Exactly solvable pieces for the mixed-spin (5/2, 1/2) Heisenberg model on a modulated dice lattice, J = (−1, 1/2, 2/3, 1/2)

Spins 5/2 (A sites) and 1/2 (B and C sites) sit on an infinite dice lattice with a periodic pattern of couplings. Its 2D cell has six sites (A1, A2, B1, B2, C1, C2), and B1(1,0) is B1 shifted by (1,0) cells. Each cell's twelve bonds form four symmetry classes:
class 1, J₁ = −1: A1–B2, A2–B1 (making dimers)
class 2, J₂ = 1/2: A1–B1, A1–B1(1,0), A2–B2, A2–B2(−1,0) (making chains)
class 3, J₃ = 2/3: A1–C2, A1–C2(1,0), A2–C1, A2–C1(−1,0) (making chains)
class 4, J₄ = 1/2: A1–C1(0,1), A2–C2(0,−1) (making dimers)
H = Σ J Sᵢ·Sⱼ counts each bond once, with ħ = 1. Bound the ground-state energy per site, e.

Decimal bounds are rounded outwards (lower ones down, upper ones up). Gaps and percentages come from the printed numbers.

Let cₖ be the mean of ⟨S·S⟩ over class k. The classes have 1/3, 2/3, 2/3 and 1/3 bonds per site, so e = −(1/3)c₁ + (1/3)c₂ + (4/9)c₃ + (1/6)c₄. An operator inequality on a small piece, averaged over its symmetry copies, constrains c₁, c₂, c₃ and c₄ in any state. Minimizing e under such constraints gives a lower bound. A piece's sites are numbered as listed, and a sum of spins shares its letter with its quantum number.

Single bonds allow −7/4 ≤ c₁, c₂, c₃, c₄ ≤ 5/4 for spins 1/2 and 5/2, so e ≥ −149/72, with the optimum c = (5/4, −7/4, −7/4, −7/4).

Stars.
(a) On the two-arm star {B1, A1, A1(−1,0)}, K = S₂+S₃ and T = S₁+K give S₁·K = (1/2)T(T+1) − (1/2)K(K+1) − 3/8, with minimum −3 at (K, T) = (5, 9/2) (next −5/2 at (4, 7/2), then −2 at (3, 5/2)). Its two bonds of class 2 give 2c₂ ≥ −3, which the last optimum's −7/2 violates.
(b) The two-arm star {C1, A2, A2(1,0)} has the levels of (a). Its two bonds of class 3 give 2c₃ ≥ −3, which the last optimum's −7/2 violates.
(c) On the three-arm star {C1, A2, A1(0,−1), A2(1,0)}, K = S₂+S₃+S₄ and T = S₁+K give S₁·K = (1/2)T(T+1) − (1/2)K(K+1) − 3/8, with minimum −17/4 at (K, T) = (15/2, 7) (next −15/4 at (13/2, 6), then −13/4 at (11/2, 5)). Its bonds 1–2, 1–4 (class 3) and 1–3 (class 4) give 2c₃ + c₄ ≥ −17/4, which the last optimum's −21/4 violates.
By c₁ ≤ 5/4, (a), (b) and (c), e = (1/3)(−c₁) + (1/6)(2c₂) + (1/18)(2c₃) + (1/6)(2c₃ + c₄) ≥ −5/12 − 1/2 − 1/6 − 17/24 = −43/24, now at c = (5/4, −3/2, −3/2, −5/4).

Complete multipartite pieces.
(d) On the square {B1(1,0), C2(1,0), A1, A1(1,0)} (opposite corners first), K = S₁+S₂, L = S₃+S₄ and T = K+L give K·L = (1/2)T(T+1) − (1/2)L(L+1) − (1/2)K(K+1), with minimum −6 at (K, L, T) = (1, 5, 4) (next −5 at (1, 4, 3)). Its bonds 1–3, 1–4 (class 2) and 2–3, 2–4 (class 3) give 2c₂ + 2c₃ ≥ −6, which the last optimum's −6 just meets.
They gain nothing, as c = (5/4, −3/2, −3/2, −5/4) still satisfies all 3 inequalities kept for these pieces. The others are 2c₁ + 2c₂ ≥ −6, from equal weights on the square {B1, B2, A1, A2} (opposite corners first); and 2c₃ + 2c₄ ≥ −6, from equal weights on the square {C2, C1(0,1), A1, A2(0,1)} (opposite corners first).

Trial states give upper bounds.
Put A2, B1 and C2 down and A1, B2 and C1 up, reversing with each step along the second axis. Then 0 of 2, 4 of 4, 4 of 4 and 2 of 2 bonds are antiparallel, so c = (5/4, −5/4, −5/4, −5/4) and e ≤ −115/72 < −1.5972.
On each antiparallel bond, with i up and j down, now apply exp(−2iθ SˣᵢSʸⱼ), and write s = sin θ, u = cos θ. These gates commute, and a partner of spin S shortens a site's mean spin by u^(2S). Summing 2S over a site's partners gives m = 5 (A1, A2), 10 (B1, B2) and 15 (C1, C2). With g = uᵐ⁻¹, a gated bond's ⟨S·S⟩ is multiplied by gᵢgⱼ + s(gᵢ + gⱼ), and any other's by u^(2S) for each partner that its ends don't share:
  c₁ = (5/4)u¹⁵
  c₂ = −(5/4)u¹³ − (5/4)su⁴ − (5/4)su⁹
  c₃ = −(5/4)u¹⁸ − (5/4)su⁴ − (5/4)su¹⁴
  c₄ = −(5/4)u¹⁸ − (5/4)su⁴ − (5/4)su¹⁴
At s = 0.09, c ≈ (1.1760, −1.4048, −1.3787, −1.3787) and e ≤ −1.7028.

Each row keeps the pieces above it, except in the last column. Gaps run from the exact fractions above to the −1.7028 of the gated state, relative to its magnitude.
pieces added | inequalities kept for these pieces (the strongest for each left side) | e ≥ | gap | e ≥ from these and single bonds
single bonds | 8 | −2.0695 | 22% | −2.0695
stars | 28 | −1.7917 | 5.2% | −1.7917
complete multipartite pieces | 3 | −1.7917 | 5.2% | −1.8473
The last column also rests on:
  for complete multipartite pieces, e = (1/3)(−c₁) + (1/18)c₄ + (1/6)(2c₂ + 2c₃) + (1/18)(2c₃ + 2c₄) ≥ −5/12 − 7/72 − 1 − 1/3 = −133/72
Of the inequalities kept in all rows together, 25 aren't printed above, as no bound in the table needs them.

So −1.7917 ≤ e ≤ −1.7028. The gated state leaves slack 0.0740 in c₁ ≤ 5/4, 0.1904 in (a), 0.2426 in (b) and 0.1139 in (c). Multiplied by 1/3, 1/6, 1/18 and 1/6, that is 28%, 36%, 15% and 21% of the gap of 0.0889. With e ≤ −1.7028, single bonds and the lettered inequalities force c₁ ≥ 0.983; −1.500 ≤ c₂ ≤ −1.233; −1.500 ≤ c₃ ≤ −1.112; c₄ ≤ −0.716.